Diffusion coefficient of a lattice gas whose particles have two internal states

Each site of an infinite chain is empty (0) or holds one particle, in state X or Y. Strings of adjacent sites change at these rates:
X0 ⇌ 0X: 4 both ways
Y0 ⇌ 0Y: 1 both ways
X ⇌ Y: 1/4 forward, 3/8 back
XX ⇌ YY: 1 forward, 9/4 back
In equilibrium the sites are independent, and 0, X, Y have probabilities 2/7, 3/7, 2/7. Particles are conserved, so there is no gap: if nothing else is conserved, hydrodynamics predicts that a wave of small wave number k relaxes at the rate Dk². Bound the Green–Kubo coefficient D.

Bounds are rounded outwards (lower ones down, upper ones up). Percentages come from the printed bounds, and the one after “at least” is rounded down.

The density is 5/7, and the particle number's variance per site is χ = 10/49. By the Varadhan–Spohn formula, Dχ is the infimum of ΣPc(d + δG)². The sum is over the forward moves, of probability P, rate c and particle displacement d, and δG is the change in any weighted count G of local patterns. G = 0 gives Dχ ≤ (6/49)(4) + (4/49) = 4/7, so D ≤ 14/5.

Upper bounds. Let N count a pattern, with * for any site. Scaling one count optimally removes b²/A, where b = ΣPc·d·δG and A = ΣPc·δG². For G = N(XY) − N(YX), the flux Pc splits by (d, δG), apart from (0, 0), as (0, −1): 285/4802, (0, 1): 285/4802, (1, −2): 36/2401, (1, −1): 96/2401, (1, 0): 664/2401, (1, 1): 480/2401, (1, 2): 96/2401. The distinct gains from a pattern of up to 3 sites that contains no 0, alone or less its mirror image:
G | b | A | D ≤
N(XY) | 36/343 | 2991/9604 | 2.627
N(XXY) | 108/2401 | 0.1860 | 2.747
N(XYY) | 72/2401 | 0.1750 | 2.775
N(XY) − N(YX) | 72/343 | 1389/2401 | 2.427
N(XXY) − N(YXX) | 216/2401 | 0.2931 | 2.665
N(XYY) − N(YYX) | 144/2401 | 0.2179 | 2.720
Together, N(XY) − N(YX), N(X*Y) − N(Y*X) and N(XYY) − N(YYX) have A = [[1389/2401,−396/2401,0.1903], [−396/2401,33/49,0.1203], [0.1903,0.1203,0.2179]] and b = (72/343, 0, 144/2401). The weights −A⁻¹b = (−0.489, −0.163, 0.241) remove b·A⁻¹b, and give D ≤ 2.369.

Lower bounds. Take other reversible rates a, of either sign, on the same moves, such that forward minus backward rates in a window equal h(window less its last site) − h(window less its first). Then ΣPa·δG = 0 for every G, and Cauchy–Schwarz gives Dχ ≥ (ΣPad)²/Σ(Pa²/c).
With each rule padded to 2 sites (an odd extra site goes on the right), take a = 51 for X0→0X, 48 for Y0→0Y, 2 for XX→YX, 3 for XY→YY, −2 for XX→YY, and otherwise 0. Then h = 51[X] + 48[Y], where brackets test a pattern. So Dχ ≥ (498/49)²/(3861/14), and D ≥ 1.835.
With each rule padded to 3 sites (an odd extra site goes on the right), take a = 22 for X00→0X0, 22 for X0X→0XX, 22 for X0Y→0XY, 17 for Y00→0Y0, 17 for Y0X→0YX, 17 for Y0Y→0YY, 2 for 0XX→0YX, 2 for 0XY→0YY, −2 for XX0→XY0, −2 for YX0→YY0, and otherwise 0. Then h = 22[X*] − 2[XX] − 2[XY] + 17[Y*] + 3[YX] + 3[YY]. So Dχ ≥ (200/49)²/(14134/343), and D ≥ 1.981.

Optimizing over all patterns, or all such rates, within a window:
sites | independent choices of a | D ≥ | D ≤ | seconds
2 | 2 | 1.841 | 2.427 | <0.01
3 | 4 | 1.981 | 2.362 | 0.01
4 | 15 | 2.241 | 2.345 | 0.09
5 | 41 | 2.281 | 2.341 | 1
6 | 128 | 2.315 | – | 1

So 2.315 ≤ D ≤ 2.341, a width of 1.1% of the upper bound. The uncorrelated estimate G = 0 is too high by at least 19%. With the same rates at other densities (a on 5 sites, G on 4):
density | bound from G = 0 | D ≥ | D ≤
5/23 | 2.800 | 2.414 | 2.555
5/11 | 2.800 | 2.312 | 2.424
15/17 | 2.800 | 2.273 | 2.312
45/47 | 2.800 | 2.271 | 2.301